Boundary terms in a cluster bound for the Hubbard model with exchange on the stub chain at n = 1

Spin-½ electrons move on an infinite one-dimensional lattice with sites A, B and C in each cell. Each cell's bonds, with the far end's cell offset in brackets, are of two types:
  α (backbone): A–B, B–A(1)
  β (stubs): A–C
Coordination numbers are 3 for A, 2 for B, and 1 for C.

  H = Σ_bonds [−t T_ij + J S_i·S_j] + Σ_sites (U/2) q_i²,

with T_ij = Σ_σ (c†_iσ c_jσ + h.c.), q_i = n_i − 1 and S_i the spin at i. Here t = 1, J = 1 and U = 16. There is n = 1 electron per site, and e is the ground-state energy per site.

Take the cluster A0 B0 A1 B1 C1 A2, with sites numbered 1 to 6 in that order. Sites are named by position, so B1 is site B of cell 1. Which equalities between the means of equivalent operators raise its lower bound on e most, starting from equal weights?

Bounds are rounded outwards (lower ones down, upper ones up). Gaps and percentages come from the printed numbers.

Averaging a ground state over the lattice's symmetries keeps its energy and gives equivalent terms equal means. So if a cluster operator h has the same total coefficient, for each type of term, as one cell of H, then 3e = ⟨h⟩, which is at least the lowest level λ of h over all sectors of particle number and Sᶻ. Particle–hole symmetry makes a chemical potential unnecessary. A cluster's means refer to the lowest state of h, or to a mixture if there are several. The cluster has the bonds α 12 23 34 46, β 35. Equal weights give
  h = −0.5(T_12 + T_23 + T_34 + T_46) − T_35 + (8/3)(q_1² + q_3² + q_6²) + 4(q_2² + q_4²) + 8 q_5² + 0.5(S_1·S_2 + S_2·S_3 + S_3·S_4 + S_4·S_6) + S_3·S_5,
and e ≥ −0.7542. The largest sector has 400 states. Some of the means that should agree are (uncertified)
  q_1² 0.019, q_3² 0.038;
  T_12 0.532, T_23 0.192;
  S_1·S_2 −0.708, S_2·S_3 −0.136.

Upper bounds come from trial states. Uncorrelated sites, filled at random so as to minimize just the on-site terms, have energy 0. A Hartree–Fock state (local spins up to 0.50, a net spin of 0.17 per site) gives e ≤ −0.3711. Matrix-product states of bond dimension 16 and 40 give e ≤ −0.5476 and −0.5477, the last with Sᶻ = 1/2 per cell. A gap is the distance from a lower bound to −0.5477, relative to the energy 0.5477 gained over the uncorrelated sites.

If operators F and G are equivalent in the lattice, a multiple of F − G may be added to h, and the best one forces ⟨F⟩ = ⟨G⟩. Below, operators are averaged over the permutations generated by (1 6)(2 4). We write X_ij = Σ_σ (c†_iσ c_jσ + h.c.)(n_i,−σ − ½) and Y_ij = Σ_σ (c†_iσ c_jσ + h.c.)(n_i,−σ − n_j,−σ)². For the five types of operator whose means disagree most, among simple ones on up to three orbitals, imposing just the most violated relation gives
  S_2·S_3 − S_1·S_2, with mean 0.572: e ≥ −0.6069;
  Y_12 − Y_23, with mean 0.346: e ≥ −0.7280;
  T_12 − T_23, with mean 0.340: e ≥ −0.7289;
  q_1² S_2·S_3 − q_3² S_1·S_2, with mean 0.023: e ≥ −0.7052;
  X_31 − X_13, with mean 0.021: e ≥ −0.7532.
Each step below makes such trials and keeps the best, reoptimizing all coefficients. An arrow is a translation, and ~ another symmetry.
step | F | G | their sites | ⟨F⟩, ⟨G⟩ before | both after | lower bound | its rise as a share of the starting gap
1 | S_2·S_3 | S_1·S_2 | B0 A1 ~ A0 B0 | −0.136, −0.708 | −0.391 | −0.6069 | 71%
2 | q_1² S_2·S_3 | q_3² S_1·S_2 | A0 B0 A1 ~ A1 A0 B0 | −0.00001, −0.013 | −0.004 | −0.5850 | 11%
3 | Y_12 | Y_23 | A0 B0 ~ B0 A1 | 0.356, 0.257 | 0.297 | −0.5824 | 1.3%
4 | q_3² | q_1² | A1 → A0 | 0.033, 0.015 | 0.025 | −0.5677 | 7.1%

At step 2 the largest mismatch, 0.058 between Y_12 and Y_23, would have gained 0.0008, against 0.0219 for the one kept. Steps 2 and 3 bring in operators that h did not contain. Rounded to three decimals, the final certificate adds to h
  1.101(S_2·S_3 − S_1·S_2) + 0.661(q_1² S_2·S_3 − q_3² S_1·S_2) + 0.494(Y_12 − Y_23) + 4.957(q_3² − q_1²).
With 0, 1, 2, … electrons the lowest levels are about 24.00, 15.13, 7.26, 2.66, −1.687, −1.703, −1.703, −1.703, −1.687, 2.66, 7.26, 15.13, 24.00. The proved minimum gives e ≥ −1.7030/3 ≥ −0.5677.

Optimizing the weights of H's terms imposes 3 relations and gives −0.5680. Whole families, with P_ij = c†_i↑ c†_i↓ c_j↓ c_j↑ + h.c., add to that:
family | more relations | lower bound | share of that gap closed
+ Y_ij | 1 | −0.5678 | 1.0%
+ q_k² S_i·S_j | 1 | −0.5679 | 0.5%
+ P_ij | 1 | −0.5679 | 0.5%
+ q_i q_j | 1 | −0.5679 | 0.5%
+ the families on up to two orbitals together | 5 | −0.5678 | 1.0%
+ the families on up to three orbitals together | 7 | −0.5677 | 1.5%
The single families' largest mismatches at the optimized weights are Y_12 0.294 against Y_23 0.291; q_1² S_2·S_3 −0.007 against q_3² S_1·S_2 −0.008; P_12 0.0084 against P_23 0.0082; q_2 q_3 −0.0082 against q_1 q_2 −0.0084.
The families q_i² q_j², X_ij and q_k² T_ij, with three relations in all, gain next to nothing alone and have no row. The last row took 0.3 s from a warm start, and the four chosen relations reach 100% of its gain over their starting point.

The gap 0.0200 of the best bound splits among the terms of H by the difference of their uncertified means:
term | coefficient per site | mean in the bound | in the best trial state | part of the gap
q_i² on A | 8/3 | 0.02510 | 0.02470 | −0.00107
q_i² on B | 8/3 | 0.01679 | 0.01547 | −0.00352
q_i² on C | 8/3 | 0.00874 | 0.00965 | 0.00243
T_ij on α bonds | −2/3 | 0.29612 | 0.27216 | 0.01597
S_i·S_j on α bonds | 2/3 | −0.40234 | −0.34876 | 0.03572
T_ij on β bonds | −1/3 | 0.30204 | 0.33147 | −0.00981
S_i·S_j on β bonds | 1/3 | −0.40899 | −0.46834 | −0.01978
These approximate parts add up to 0.01994.

Result: −0.5677 ≤ e ≤ −0.5477, a gap of 3.7%. The lower bound comes from step 4, as worked above. The best mean-field energy found, −0.3711, is too high by 0.1766 to 0.1966.